Ising tetrahedron of four spins with a uniform cavity mode

With Pauli matrices X, Y, Z, and no cut-off on the quanta, whose energy is the unit,
H = h + a†a + gV(a + a†), g = 0.5,
h = 0.25(Z₁ + Z₂ + Z₃ + Z₄) + Z₁Z₂ + Z₁Z₃ + Z₁Z₄ + Z₂Z₃ + Z₂Z₄ + Z₃Z₄,
V = X₁ + X₂ + X₃ + X₄.
Enclose the lowest energy E.

Bounds, which may include a small safety margin, are rounded outwards (lower ones down, upper ones up). Gaps come from the printed numbers.

h has the lowest level −2.000. With |A|² = A†A, dropping |a + gV|² leaves h − 0.25V² ≥ −5.295, where
V² = 4 + 2(X₁X₂ + X₁X₃ + X₁X₄ + X₂X₃ + X₂X₄ + X₃X₄).
The bound ignores the commutators
C = [h, V] = 0.5i(Y₁ + Y₂ + Y₃ + Y₄) + 2i(Y₁Z₂ + Z₁Y₂ + Y₁Z₃ + Z₁Y₃ + Y₁Z₄ + Z₁Y₄ + Y₂Z₃ + Z₂Y₃ + Y₂Z₄ + Z₂Y₄ + Y₃Z₄ + Z₃Y₄),
D = [V, C] = −Z₁ − Z₂ − Z₃ − Z₄ + 8(Y₁Y₂ − Z₁Z₂ + Y₁Y₃ − Z₁Z₃ + Y₁Y₄ − Z₁Z₄ + Y₂Y₃ − Z₂Z₃ + Y₂Y₄ − Z₂Z₄ + Y₃Y₄ − Z₃Z₄),
C†C = 49 + 6(Z₁ + Z₂ + Z₃ + Z₄) + 8(X₁X₂ + X₁X₃ + X₁X₄ + X₂X₃ + X₂X₄ + X₃X₄) + 16.5(Y₁Y₂ + Y₁Y₃ + Y₁Y₄ + Y₂Y₃ + Y₂Y₄ + Y₃Y₄) + 16(Z₁Z₂ + Z₁Z₃ + Z₁Z₄ + Z₂Z₃ + Z₂Z₄ + Z₃Z₄) + 4(Y₁Y₂Z₃ + Y₁Z₂Y₃ + Z₁Y₂Y₃ + Y₁Y₂Z₄ + Y₁Z₂Y₄ + Z₁Y₂Y₄ + Y₁Y₃Z₄ + Y₁Z₃Y₄ + Z₁Y₃Y₄ + Y₂Y₃Z₄ + Y₂Z₃Y₄ + Z₂Y₃Y₄) + 16(Y₁Y₂Z₃Z₄ + Y₁Z₂Y₃Z₄ + Y₁Z₂Z₃Y₄ + Z₁Y₂Y₃Z₄ + Z₁Y₂Z₃Y₄ + Z₁Z₂Y₃Y₄).

Eigenstates have ⟨[H, Va]⟩ = ⟨(C − V)a − gV²⟩ = 0. Adding cg times this and its adjoint turns the square into |a + g(1 − c)V − gcC|², and leaves h − g²[(1 + c²)V² − c(1 − c)D + c²C†C]. Its lowest level, a lower bound on E for any c, is at least −5.049 at c = 0.03, −4.913 at 0.05, −4.658 at 0.1, −5.187 at 0.15 and −6.091 at 0.2 (near the best of eleven values tried, 10 ms in all). For c = 0.1 the operator is
h − 0.2525V² + 0.0225D − 0.0025C†C = −1.1325 + 0.2125(Z₁ + Z₂ + Z₃ + Z₄) − 0.525(X₁X₂ + X₁X₃ + X₁X₄ + X₂X₃ + X₂X₄ + X₃X₄) + 0.13875(Y₁Y₂ + Y₁Y₃ + Y₁Y₄ + Y₂Y₃ + Y₂Y₄ + Y₃Y₄) + 0.78(Z₁Z₂ + Z₁Z₃ + Z₁Z₄ + Z₂Z₃ + Z₂Z₄ + Z₃Z₄) − 0.01(Y₁Y₂Z₃ + Y₁Z₂Y₃ + Z₁Y₂Y₃ + Y₁Y₂Z₄ + Y₁Z₂Y₄ + Z₁Y₂Y₄ + Y₁Y₃Z₄ + Y₁Z₃Y₄ + Z₁Y₃Y₄ + Y₂Y₃Z₄ + Y₂Z₃Y₄ + Z₂Y₃Y₄) − 0.04(Y₁Y₂Z₃Z₄ + Y₁Z₂Y₃Z₄ + Y₁Z₂Z₃Y₄ + Z₁Y₂Y₃Z₄ + Z₁Y₂Z₃Y₄ + Z₁Z₂Y₃Y₄).

The adiabatic bound works with the coordinate q = (a + a†)/2 instead. The zero-point energy of an oscillator of frequency κ gives a†a ≥ (1 − κ²)q² − (1 − κ)/2, and what is left can be minimized at each q. The lowest level of h + qV is concave in q, so it lies above its chords, and its slope is at most 4 in size. At q = 0, ±0.4, …, ±2.4 it is at least −2.001, −2.746, −4.06, −5.501, −6.995, −8.518, −10.059. With κ = 0.05 the worst piece is −0.903 − 3.8075q + 0.9975q² − 0.475, at q ≈ 1.909, so E ≥ −5.012. A finer and wider grid gives −5.009 at κ = 0.05, and a coherent state at q = 1.9 gives E ≤ −4.524.

Ritz gives −2.824 with 1 quantum, −3.355 with 2, −4.057 with 4, −4.500 with 8 and −4.5415203 with 16. From below, E ≥ x if every 16×16 pivot Fₙ = h + n − x − (n + 1)g²VFₙ₊₁⁻¹V is positive, where a completed square shows Fₙ ≥ n/2 for large n. With that and Ritz at 34 quanta, E is in [−4.5415252, −4.5415251] (70 ms). Relative to the shift from h's level (≈ 2.54) the gaps are 30% (square), 4.6% (commutator) and 18% (adiabatic).

uncertified means | h | V² | D | C†C
lowest level at c = 0 | −1.78 | 14.06 | 36.16 | 26.40
at c = 0.1 | −1.48 | 14.91 | 27.77 | 16.53
Ritz state, with ⟨a†a⟩ ≈ 3.6 | −0.89 | 15.25 | 16.77 | 93.55

As g varies, with the lower bounds on the left:
g | square | commutator (c) | adiabatic (κ) | E | coherent state
0.125 | −2.189 | −2.110 (0.2) | −2.106 (0.8) | [−2.068, −2.067] | −1.999
0.25 | −2.773 | −2.466 (0.2) | −2.512 (0.35) | [−2.326, −2.325] | −2.111
0.375 | −3.792 | −3.238 (0.15) | −3.461 (0.15) | [−3.057, −3.056] | −2.993
0.5 | −5.295 | −4.658 (0.1) | −5.009 (0.05) | [−4.542, −4.541] | −4.524
0.75 | −9.872 | −9.337 (0.05) | −9.786 (0.05) | [−9.295, −9.294] | −9.287
1 | −16.590 | −16.201 (0.03) | −16.678 (0) | [−16.181, −16.180] | −16.177